Temple's bound by hand for the lowest Pᵉ level of charges −1, −1, +3 with masses 2, 1, ∞

Particles 1, 2 and 3 have charges −1, −1, +3 and masses 2, 1, ∞, and move in continuous space. With ħ = 1,
H = p₁²/4 + p₂²/2 − 3/r₁ − 3/r₂ + 1/r₁₂,
where r₁ and r₂ are measured from particle 3.
The Pᵉ sector has L = 1 and even parity. It has no s orbitals, so its continuum starts at E∞ = −2.25, the 2p energy of the pair (1, 3). Enclose its lowest level E₁ with a single exponential, relative to the binding energy B = E∞ − E₁.

Bounds are rounded outwards (lower ones down, upper ones up). Gaps and the final percentages come from the printed numbers.

The next level. Removing the positive term 1/r₁₂ lowers the first levels to −3.375 (2p2p), −2.75 (2p3p) and −2.53125 (2p4p). On 2p2p and 2p3p, r₁₂ has the matrix D ≈ [1.8896, −0.54129; −0.54129, 4.2703], and by Cauchy–Schwarz 1/r₁₂ is at least the operator that is D⁻¹ on them and 0 elsewhere (Bazley's projection). Adding D⁻¹ to their energies gives [−2.82585, 0.06961; 0.06961, −2.50700], with eigenvalues −2.8404 and −2.4925. 2p4p and the higher states stay put, so, rounding down, E₂ ≥ −2.532. With no level in between, (H − E₁)(H + 2.532) ≥ 0, which is Temple's E₁ ≥ ⟨H⟩ − σ²/(−2.532 − ⟨H⟩) for a state with ⟨H⟩ < −2.532 and variance σ².

An uncorrelated function. Take φ = A exp(−3r₁ − r₂), with wⱼ = xⱼ + iyⱼ, A = w₁z₂ − z₁w₂ and θᵢ the angle at particle i:
Hφ/φ = −2.75 − 1/r₂ + 1/r₁₂.
Here ⟨1/r₂⟩ = 0.5 and ⟨1/r₁₂⟩ = 939/2048, so ⟨H⟩ ≈ −2.75000 − 0.50000 + 0.45850 = −2.7915. Also ⟨1/r₁₂²⟩ = 75/1024 + (729/4096) ln(3) ≈ 0.268772, ⟨1/r₂²⟩ = 1/3 and ⟨1/(r₂r₁₂)⟩ = 291/1024. The covariances of 1/r₂ and 1/r₁₂ are
[0.0833333, 0.0549316; 0.0549316, 0.0585533].
Weighted by the coefficients in Hφ/φ, the diagonal gives 0.083333 + 0.058553 and the cross terms −0.109863, so σ² ≈ 0.032023. Subtracting 0.032023/0.2595 gives −2.9150 ≤ E₁ ≤ −2.7915.

A correlated function. Take φ = A exp(−3r₁ − 1.3r₂ + 0.15r₁₂):
Hφ/φ = −3.111875 − 0.4/r₂ + 0.55/r₁₂ + 0.225 cos θ₁ + 0.195 cos θ₂.
Here ⟨1/r₂⟩ ≈ 0.58284, ⟨1/r₁₂⟩ ≈ 0.50705, ⟨cos θ₁⟩ ≈ 0.38803 and ⟨cos θ₂⟩ ≈ 0.89546, so ⟨H⟩ ≈ −3.111875 − 0.233136 + 0.278878 + 0.087307 + 0.174615 = −2.804211, which rounds up to −2.8042. The covariances of 1/r₂, 1/r₁₂, cos θ₁ and cos θ₂ are
[0.11633, 0.065815, 0.043877, −0.030924; 0.065815, 0.067769, −0.0089658, −0.020690; 0.043877, −0.0089658, 0.16932, −0.013794; −0.030924, −0.020690, −0.013794, 0.023191].
Weighted by the coefficients in Hφ/φ, the diagonal gives 0.018613 + 0.020500 + 0.008572 + 0.000882 and the cross terms −0.039900, so σ² ≈ 0.00867. Subtracting 0.00867/0.2722 gives −2.8361 ≤ E₁ ≤ −2.8042.

For scale, a separate calculation with 91 Hylleraas terms gives −2.806785 ≤ E₁ ≤ −2.806770, whose upper end gives B ≈ 0.557. These are several choices of exp(−αr₁ − βr₂ + γr₁₂), some tuned on a coarse grid:
choice | α, β, γ | E₁ ≤ | σ² | E₁ ≥ | gap/B
hydrogenic | 3, 1.5, 0 | −2.7391 | 0.104 | −3.242 | 0.90
tuned for ⟨H⟩ at γ = 0 | 2.9, 1.1, 0 | −2.7983 | 0.0349 | −2.930 | 0.24
tuned for Temple at γ = 0 | 3, 1, 0 | −2.7915 | 0.032023 | −2.9150 | 0.22
tuned for ⟨H⟩ | 3, 1.3, 0.15 | −2.8042 | 0.00867 | −2.8361 | 0.057
tuned for Temple | 3, 1.3, 0.15 | −2.8042 | 0.00867 | −2.8361 | 0.057
exact cusps | 3, 1.5, 1/3 | −2.78998 | 0.03871 | −2.941 | 0.27

One more term, ψ = (1 + t f) A exp(−3r₁ − 1.3r₂ + 0.15r₁₂), with t chosen for the lower bound:
f | t | E₁ ≤ | σ² | E₁ ≥ | gap/B
r₁₂² | −0.006 | −2.8033 | 0.00812 | −2.8333 | 0.054
r₁r₂ cos θ₃ | 0.021 | −2.80489 | 0.00695 | −2.8304 | 0.046
(r₁ − r₂)² | 0.006 | −2.8047 | 0.00812 | −2.8345 | 0.054
r₂ | −0.031 | −2.80306 | 0.00864 | −2.8350 | 0.057
The table leaves out f = r₁₂, r₁r₂, r₁, r₂² and (r₁₂ − r₂), each of which removes under 3% of the lower bound's error. For f = r₁r₂ cos θ₃, in Lehmann's form, E₁ ≥ −2.532 + ‖(H + 2.532)ψ‖²/⟨ψ|H + 2.532|ψ⟩ ≈ −2.532 − (0.08276 − 0.1429t + 3.056t²)/(0.2722 + 0.01677t − 1.573t²), which at t = 0.021 is at least −2.8304.

Measured from −2.806770, that function's upper bound is 0.34% of B higher and its lower bound 4.2% lower, against 102% without repulsion. Bazley's small matrix itself gives E₁ ≥ −2.841, which is 6.1% lower.